Free energy of a mixed-spin Heisenberg cluster of six sites

Quantum spins a, b, c of size 3/2 and d, e, f of size 1/2 have H = ΣJ S·S′ = a·e + b·f + c·d + 2 (d·e + d·f + e·f). With ħ and Boltzmann's constant 1, bound F = −T ln Z at T = 2.

Bounds are rounded outwards (lower ones down, upper ones up), and the gaps between them come from the printed numbers.

There are 4³ × 2³ = 512 states. With X = S(S + 1) = 15/4 and 3/4, the means mₙ of Hⁿ over them are m₁ = 0, m₂ = ΣJ²XX′/3 = (3×(3/4)×(15/4) + 3×4×(3/4)²)/3 = 81/16 and, with one triangle, def, m₃ = (2/3)ΣΠ(JX) − ΣJ³XX′/6 = (2/3)(27/8) − (351/16)/6 = −45/32. Exact integer traces give the next ones as 13041/256, −12015/256, 2738961/4096, −9137835/8192.

Adding angular momenta, a·e ≥ −5/4, b·f ≥ −5/4, c·d ≥ −5/4 and 2 (d·e + d·f + e·f) ≥ −3/2, so H ≥ −21/4. Parallel spins give the ceiling 15/4.

Z/512 is the mean over the spectrum of φ(x) = exp(−(1/2)x), whose derivatives alternate in sign. A Gauss, Radau or Lobatto rule replaces the spectrum by a few weighted nodes with the same first K moments. It fixes none, one or both of those two ends as nodes, and the others are the roots of an orthogonal polynomial. By Hermite's remainder it overestimates Z if it has a node at −21/4, and otherwise underestimates it.
K = 2: Radau gives (9/58) φ(−21/4) + (49/58) φ(27/28) ≈ 2.142 + 0.522, so F ≥ −14.437.
   Radau gives (25/34) φ(−27/20) + (9/34) φ(15/4) ≈ 1.444 + 0.041, so F ≤ −13.267.
K = 3: Lobatto gives (241/3012) φ(−21/4) + 0.7261 φ(−11/26) + (505/2604) φ(15/4) ≈ 1.105 + 0.897 + 0.030, so F ≥ −13.895.
   Gauss, from the roots of 144x² + 40x − 729, gives 0.4692 φ((−5 − √6586)/36) + 0.5308 φ((−5 + √6586)/36) ≈ 1.5525 + 0.1843, so F ≤ −13.580.
K = 4: Radau, from the roots of 1616x² − 1536x − 6267, gives (319/7723) φ(−21/4) + 0.53828 φ(−1.5506) + 0.4204 φ(2.501) ≈ 0.5702 + 1.1687 + 0.1204, so F ≥ −13.718.
   Radau, from the roots of 3856x² + 8160x − 9951, gives 0.32080 φ(−2.9817) + 0.5514 φ(0.8655) + 0.1278 φ(15/4) ≈ 1.4246 + 0.3577 + 0.0196, so F ≤ −13.654.
K = 5: Lobatto, from the roots of 28528x² + 21096x − 90237, gives 0.02592 φ(−21/4) + 0.4139 φ(−2.186) + 0.4602 φ(1.447) + 0.1000 φ(15/4) ≈ 0.358 + 1.235 + 0.223 + 0.015, so F ≥ −13.687.
   Gauss, from the roots of 5104x³ + 5256x² − 49899x − 19431, gives 0.199767 φ(−3.50758) + 0.4899 φ(−0.3798) + 0.31032 φ(2.8576) ≈ 1.1539 + 0.5924 + 0.0744, so F ≤ −13.675.
K = 6: Radau, from the roots of x³ − 0.53718x² − 8.2871x + 2.2698, gives 0.01632 φ(−21/4) + 0.29269 φ(−2.7615) + 0.4347 φ(0.2715) + 0.2563 φ(3.027) ≈ 0.2253 + 1.1643 + 0.3795 + 0.0564, so F ≥ −13.681.
   Radau, from the roots of x³ + 2.9533x² − 5.7059x − 8.7710, gives 0.1352 φ(−3.844) + 0.43060 φ(−1.1294) + 0.3597 φ(2.020) + 0.07448 φ(15/4) ≈ 0.9240 + 0.7574 + 0.1310 + 0.0114, so F ≤ −13.678.

Twenty traces took 0.08 s. Gaps are relative to −T ln 512 − F, which is 1.20 at the last row's midpoint.
K | F ≥ | F ≤ | gap
6 | −13.6803 | −13.6785 | 0.15%
7 | −13.67930 | −13.67906 | 0.020%
8 | −13.679163 | −13.679136 | 0.0023%
9 | −13.6791488 | −13.6791458 | 0.00025%
10 | −13.67914698 | −13.67914671 | 2.3×10⁻⁵%
For the lower bound at K = 6, the bond-by-bond floor −33/4 gives −13.6827, and the floor −4.54 from a certified diagonalization gives −13.6798.

The susceptibility has χT = tr M²e^(−H/T)/Z, with M = ΣSᶻ. The same rules bound that trace, on the spectrum weighted by M², and it is divided by the opposite bound on Z. The mean of M² over all states is ΣX/3 = 9/2, that of M²H is (2/9)ΣJXX′ = 21/8, and higher powers of H give 819/32, 4011/128, 133029/512, 689001/2048. With K = 12:
T | F ≥ | F ≤ | χT ≥ | χT ≤
8 | −50.225 | −50.224 | 4.194 | 4.195
4 | −25.584 | −25.583 | 3.931 | 3.932
2 | −13.680 | −13.679 | 3.502 | 3.503
1 | −8.295 | −8.294 | 2.845 | 2.846
1/2 | −6.087 | −6.086 | 2.031 | 2.038